Two-dimensional Be³⁺ in a trap and in an electric field of 10, odd in x: a lower bound from the local energy, built term by term

An electron moves in the xz plane at distance r from a nucleus of charge 4 fixed at the origin. A harmonic trap of frequency 6 is centred on the origin. An electric field of 10 is parallel to z. E is the lowest level that is odd in x. In atomic units
  H = −∇²/2 + V, with V = −4/r + 10z + 18r².
A large variational calculation gives E ≈ 1.41717 (computed). The task is to prove a lower bound without a basis set.

The configurations are |z| ≤ r. The lowest state is unique and has no nodes beyond those that its symmetry forces, so it is χ times a function of r and z, where χ = x. As ∇²χ = 0, ∇²(χf) = χΔf, where Δf = ∇²f + 2∇χ·∇f/χ. Then
  |∇r|² = 1, |∇z|² = 1, ∇r·∇z = z/r, Δr = 3/r, Δz = 0.

The local energy of φ = χ exp(−S) is
  W = Hφ/φ = V + ΔS/2 − |∇S|²/2.
For any state ψ of this form, integration by parts gives ⟨ψ|H − W|ψ⟩ = ∫|∇ψ − ψ∇φ/φ|²/2 ≥ 0, so E ≥ inf W (Barta's inequality). Here S must be finite inside the region. It may have cusps, but no kink across a line, which would add a delta function to W. W is concave in the coefficients of S, so optimizing them is a convex problem with one constraint for each configuration, and only a few constraints are active. Adding a multiple of f to S changes W at the rate Δf/2 − ∇S·∇f. It can raise the best bound by at most its coefficient times the sum of these rates, weighted by the active constraints' Lagrange multipliers. Limits are for ε → 0⁺. Where W diverges, the constraint is that its leading coefficient is not negative, and the rates are those of that coefficient. The rates use the printed coefficients. Multipliers and optimized values are only computed. The multipliers add up to 1, apart from those where W diverges, and negligible ones are left out. “Proved” means that W ≥ the bound, with its denominators cleared, was verified rigorously for all configurations by Bernstein subdivision. Proved bounds are rounded down, and the gaps and their percentages come from the bounds and E as printed.

Start with S = αr + βz, for which
  W = (3α − 8)/(2r) − α²/2 − β²/2 − αβz/r + 10z + 18r².
With β = 0.97 and α = 4, E ≥ −1.1 is proved, which leaves a gap of 2.5 to the computed E.
At the optimum, the active constraints are:
  (1) r = 0.5, z = −0.5 (along −z): W = −α²/2 + αβ − β²/2 + 3α − 17/2, multiplier 0.62
  (2) r = 0.31, z = 0.31 (along +z): multiplier 0.38
Constraint (1) lies on r = ℓ, z = −ℓ for some ℓ, where
  W = (3α − 8)/(2ℓ) − (α − β)²/2 − 10ℓ + 18ℓ².

Each new term comes from a scan of simple ones, with constants sized from the variational wave function. Every candidate in turn is added, with all the coefficients roughly optimized, and one is picked by how much of the gap it closes, with a penalty for a long Δf. The other candidates shown are sampled afterwards, favouring those that gain, but leaving out any that beat it or nearly tie. Pairs of the candidates shown are tried too, though some may be skipped. A pair is kept only if it looks clearly better than those tried that include the term picked and have no tiny coefficient. The search also tries dropping a term that it added earlier, or changing any constant in it. These tries are reported only when they are adopted.

Round 1. About 55 candidates are tried for a term γf, including these:
  f = rz, Δf = 5z/r.
  f = z², Δf = 2.
  f = z³/(1 + r)³, Δf = 6z/(1 + r)³ − 27z³/(r(1 + r)⁴) + 12z³/(1 + r)⁵.
  f = ln(1 + r), Δf = 3/(r(1 + r)) − 1/(1 + r)².
  f = ln(1 + r²), Δf = 8/(1 + r²) − 4r²/(1 + r²)².
With all the coefficients optimized again:
  f | rates at (1), (2) | weighted sum | best γ | bound
  rz | 0.53, −0.58 | 0.11 | no gain (meaning under about 1% of what is left to gain)
  z² | −2.0, −2.1 | −2.0 | −0.16 | −0.79
  z³/(1 + r)³ | 0.57, −0.47 | 0.17 | 0.57 | −0.99
  ln(1 + r) | −0.24, −0.39 | −0.30 | −5.1 | 0.03
  ln(1 + r²) | 0.46, 0.68 | 0.54 | 2.1 | −0.05
Keep ln(1 + r), so that S = αr + βz + γ ln(1 + r).
With γ = −5, β = 1.05 and α = 7.7, E ≥ 0 is proved, which leaves a gap of 1.4.
At the optimum, the active constraints are:
  (1) r = 0.6, z = −0.6 (along −z): multiplier 0.58
  (2) r = 0.315, z = 0.315 (along +z): multiplier 0.42
  (3) r = ε, z = ε (at the origin, along +z): εW → 3α/2 + 3γ/2 − 4, multiplier 0.44
Constraint (2) lies on r = ℓ, z = ℓ for some ℓ, where
  W = (3α − 8)/(2ℓ) + 10ℓ + 18ℓ² + 3γ/(2ℓ(1 + ℓ)) − γ/(2(1 + ℓ)²) − (α + β + γ/(1 + ℓ))²/2.

Round 2. About 50 candidates are tried for a term δf, including these:
  f = z³/(1 + r)³.
  f = ln(0.1 + r²), Δf = 8/(0.1 + r²) − 4r²/(0.1 + r²)².
  f = ln(0.2 + r − z), Δf = 3/(r(0.2 + r − z)) − 2/(0.2 + r − z)² + 2z/(r(0.2 + r − z)²).
  f = z²/(1 + r)², Δf = 2/(1 + r)² − 14z²/(r(1 + r)³) + 6z²/(1 + r)⁴.
With all the coefficients optimized again:
  f | rates at (1), (2), (3) | weighted sum | best δ | bound
  z³/(1 + r)³ | 0.76, −0.48, 0 | 0.24 | 0.56 | 0.14
  ln(0.1 + r²) | −3.9, −0.57, 0 | −2.5 | −0.11 | 0.22
  ln(0.2 + r − z) | −4.3, 24, 7.5 | 11 | 0.16 | 0.55
  z²/(1 + r)² | −1.5, −1.7, 0 | −1.6 | −0.26 | 0.42
Keep ln(0.2 + r − z), so that S = αr + βz + γ ln(1 + r) + δ ln(0.2 + r − z).
With δ = 0.16, γ = −6.7, β = 1.27 and α = 8.65, E ≥ 0.54 is proved, which leaves a gap of 0.88.
At the optimum, the active constraints are:
  (1) r = 0.437, z = 0.025 (at 87° to +z): multiplier 0.72
  (2) r = 0.58, z = −0.58 (along −z): multiplier 0.26
  (3) r = 0.03, z = −0.03 (along −z): multiplier 0.02

Round 3. Try other constants in the term ln(1 + r), written as ln(k + r):
  k = 0.2: −0.26
  k = 0.5: 0.23
  k = 3: 0.89
Keep k = 3, so that S = αr + βz + γ ln(3 + r) + δ ln(0.2 + r − z).
With δ = 0.15, γ = −47, β = 1.27 and α = 17.72, E ≥ 0.86 is proved, which leaves a gap of 0.56.
At the optimum, the active constraints are:
  (1) r = 0.43, z = 0.05 (at 83° to +z): multiplier 0.7
  (2) r = 0.64, z = −0.64 (along −z): multiplier 0.26
  (3) r = 0.05, z = −0.05 (along −z): multiplier 0.04

Round 4. About 50 candidates are tried for a term ηf, including these:
  f = z³/r, Δf = 6z/r − 7z³/r³.
  f = r²/(1 + r), Δf = 8/(1 + r) − 7r/(1 + r)² + 2r²/(1 + r)³.
  f = z³/(0.2 + r), Δf = 6z/(0.2 + r) − 9z³/(r(0.2 + r)²) + 2z³/(0.2 + r)³.
  f = ln(0.1 + r + z), Δf = 3/(r(0.1 + r + z)) − 2/(0.1 + r + z)² − 2z/(r(0.1 + r + z)²).
  f = z/(0.2 + r)², Δf = 6z/(0.2 + r)⁴ − 10z/(r(0.2 + r)³).
With all the coefficients optimized again:
  f | rates at (1), (2), (3) | weighted sum | best η | bound
  z³/r | 0.32, 5.3, 0.70 | 1.6 | 0.030 | 0.92
  r²/(1 + r) | −0.12, −0.65, 3.5 | −0.11 | −2.5 | 1.09
  z³/(0.2 + r) | 0.22, 4.0, −0.37 | 1.2 | 0.041 | 0.92
  ln(0.1 + r + z) | −7.5, 23, 300 | 13 | 0.016 | 0.96
  z/(0.2 + r)² | −3.4, 1.8, 300 | 10 | 0.015 | 0.96
Keep r²/(1 + r), so that S = αr + βz + γ ln(3 + r) + δ ln(0.2 + r − z) + ηr²/(1 + r).
With η = −2.5, δ = 0.18, γ = −75, β = 1.334 and α = 27.14, E ≥ 1.08 is proved, which leaves a gap of 0.34.
At the optimum, the active constraints are:
  (1) r = 0.403, z = 0.087 (at 78° to +z): multiplier 0.56
  (2) r = 0.78, z = −0.78 (along −z): multiplier 0.26
  (3) r = 0.169, z = −0.023 (at 98° to +z): multiplier 0.18

Round 5. Try other constants in the term ln(0.2 + r − z), written as ln(k + r − z):
  k = 0.03: 0.85
  k = 0.1: 0.99
  k = 0.5: 1.20
  k = 1: 1.22
Keep k = 1, so that S = αr + βz + γ ln(3 + r) + δ ln(1 + r − z) + ηr²/(1 + r).
With η = −4, δ = 0.8, γ = −88, β = 1.58 and α = 31.403, E ≥ 1.22 is proved, which leaves a gap of 0.20.
At the optimum, the active constraints are:
  (1) r = 0.61, z = −0.23 (at 112° to +z): multiplier 0.62
  (2) r = 0.22, z = 0.02 (at 85° to +z): multiplier 0.38

Round 6. About 45 candidates are tried for a term ζf, including these:
  f = z/(1 + r), Δf = 2z/(1 + r)³ − 5z/(r(1 + r)²).
  f = rz.
  f = z/(1 + r)², Δf = 6z/(1 + r)⁴ − 10z/(r(1 + r)³).
  f = ln(0.2 + r − z).
  f = z³/r², Δf = 6z/r² − 12z³/r⁴.
  f = z²/(0.2 + r²), Δf = 2/(0.2 + r²) − 16z²/(0.2 + r²)² + 8r²z²/(0.2 + r²)³.
With all the coefficients optimized again:
  f | rates at (1), (2) | weighted sum | best ζ | bound
  z/(1 + r) | 0.36, −1.1 | −0.19 | −0.71 | 1.334
  rz | 0.56, −0.11 | 0.31 | 0.29 | 1.302
  z/(1 + r)² | 0.13, −0.97 | −0.29 | −0.44 | 1.324
  ln(0.2 + r − z) | −4.0, 5.6 | −0.35 | −0.027 | 1.231
  z³/r² | −1.5, 1.2 | −0.47 | −0.013 | 1.227
  z²/(0.2 + r²) | 1.2, 3.8 | 2.2 | 0.049 | 1.314
Keep z/(1 + r), so that S = αr + βz + γ ln(3 + r) + δ ln(1 + r − z) + ηr²/(1 + r) + ζz/(1 + r).
With ζ = −0.7, η = −4.3, δ = 0.3, γ = −88, β = 1.764 and α = 31.9, E ≥ 1.331 is proved, which leaves a gap of 0.086.
At the optimum, the active constraints are:
  (1) r = 0.228, z = −0.034 (at 99° to +z): multiplier 0.4
  (2) r = 0.579, z = 0.151 (at 75° to +z): multiplier 0.34
  (3) r = 0.65, z = −0.65 (along −z): multiplier 0.26

Round 7. About 40 candidates are tried for a term κf, including these:
  f = ln(0.1 + r²).
  f = z/(0.2 + r²), Δf = 8r²z/(0.2 + r²)³ − 12z/(0.2 + r²)².
  f = ln(0.5 + r² − z²), Δf = 6/(0.5 + r² − z²) − 4r²/(0.5 + r² − z²)² + 4z²/(0.5 + r² − z²)².
  f = z²/(1 + r), Δf = 2/(1 + r) − 7z²/(r(1 + r)²) + 2z²/(1 + r)³.
  f = z/(0.2 + r), Δf = 2z/(0.2 + r)³ − 5z/(r(0.2 + r)²).
With all the coefficients optimized again:
  f | rates at (1), (2), (3) | weighted sum | best κ | bound
  ln(0.1 + r²) | 12, −8.4, −5.0 | 0.64 | 0.096 | 1.378
  z/(0.2 + r²) | 0.20, −3.1, 3.3 | −0.12 | no gain
  ln(0.5 + r² − z²) | 2.3, −3.9, 6 | 1.2 | 0.018 | 1.345
  z²/(1 + r) | 0.83, 0.17, −2.6 | −0.29 | −0.062 | 1.349
  z/(0.2 + r) | −0.0508, −2.54, 3.46 | 0.016 | no gain
Keep ln(0.1 + r²), so that S = αr + βz + γ ln(3 + r) + δ ln(1 + r − z) + ηr²/(1 + r) + ζz/(1 + r) + κ ln(0.1 + r²).
With κ = 0.1, ζ = −0.73, η = −6, δ = 0.27, γ = −104.2, β = 1.763 and α = 37.2094, E ≥ 1.376 is proved, which leaves a gap of 0.041.
At the optimum, the active constraints are:
  (1) r = 0.33, z = 0.01 (at 88° to +z): multiplier 0.56
  (2) r = 0.72, z = −0.72 (along −z): multiplier 0.22
  (3) r = 0.68, z = 0.24 (at 69° to +z): multiplier 0.15
  (4) r = 0.12, z = −0.12 (along −z): multiplier 0.05
  (5) r = 0.3, z = −0.3 (along −z): multiplier 0.02

Round 8. Try other constants in the term ln(1 + r − z), written as ln(k + r − z):
  k = 0.2: 1.323
  k = 0.5: 1.354
  k = 3: 1.386
Keep k = 3, so that S = αr + βz + γ ln(3 + r) + δ ln(3 + r − z) + ηr²/(1 + r) + ζz/(1 + r) + κ ln(0.1 + r²).
With κ = 0.1, ζ = −0.68, η = −6, δ = 1.54, γ = −104.27, β = 1.9887 and α = 36.968, E ≥ 1.385 is proved, which leaves a gap of 0.032.
At the optimum, the active constraints are:
  (1) r = 0.397, z = −0.397 (along −z): multiplier 0.37
  (2) r = 0.69, z = −0.05 (at 94° to +z): multiplier 0.35
  (3) r = 0.284, z = 0.126 (at 64° to +z): multiplier 0.23
  (4) r = 0.11, z = 0.11 (along +z): multiplier 0.05

Round 9. About 40 candidates are tried for a term νf, including these:
  f = z³/(0.2 + r)², Δf = 6z/(0.2 + r)² − 18z³/(r(0.2 + r)³) + 6z³/(0.2 + r)⁴.
  f = z²/(1 + r)².
  f = z²/r, Δf = 2/r − 5z²/r³.
  f = z³/r.
  f = r² − z², Δf = 6.
  f = z/(0.2 + r).
  f = z/(1 + r²), Δf = 8r²z/(1 + r²)³ − 12z/(1 + r²)².
With all the coefficients optimized again:
  f | rates at (1), (2), (3), (4) | weighted sum | best ν | bound
  z³/(0.2 + r)² | 3.9, −0.20, 0.78, −0.93 | 1.5 | 0.0020 | 1.388
  z²/(1 + r)² | −1.2, 0.38, 0.10, −0.36 | −0.31 | −0.053 | 1.395
  z²/r | −6.6, 1.6, 0.28, −18 | −2.7 | −0.0054 | 1.392
  z³/r | 2.7, −0.23, 0.69, −1.4 | 1.0 | 0.0025 | 1.388
  r² − z² | 3, −4.48, 1.31, 3 | −0.0067 | no gain
  z/(0.2 + r) | 6.7, −1.1, −6.8, −31 | −1.0 | −0.0037 | 1.389
  z/(1 + r²) | 3.4, −0.59, −2.8, −4.4 | 0.19 | 0.026 | 1.390
Keep z²/(1 + r)², so that S = αr + βz + γ ln(3 + r) + δ ln(3 + r − z) + ηr²/(1 + r) + ζz/(1 + r) + κ ln(0.1 + r²) + νz²/(1 + r)².
With ν = −0.05, κ = 0.1, ζ = −0.82, η = −6.05, δ = 0.79, γ = −104.03, β = 1.8676 and α = 37.1416, E ≥ 1.394 is proved, which leaves a gap of 0.023.

In all, S = 37.1416r + 1.8676z − 104.03 ln(3 + r) + 0.79 ln(3 + r − z) − 6.05r²/(1 + r) − 0.82z/(1 + r) + 0.1 ln(0.1 + r²) − 0.05z²/(1 + r)²
gives E ≥ 1.394. The gap is 0.92% of the first one. Optimized, all the terms give 1.395, and leaving out one that was added earlier would give:
  without ln(3 + r): 1.02
  without ln(3 + r − z): 1.388
  without r²/(1 + r): 1.20
  without z/(1 + r): 1.303
  without ln(0.1 + r²): 1.348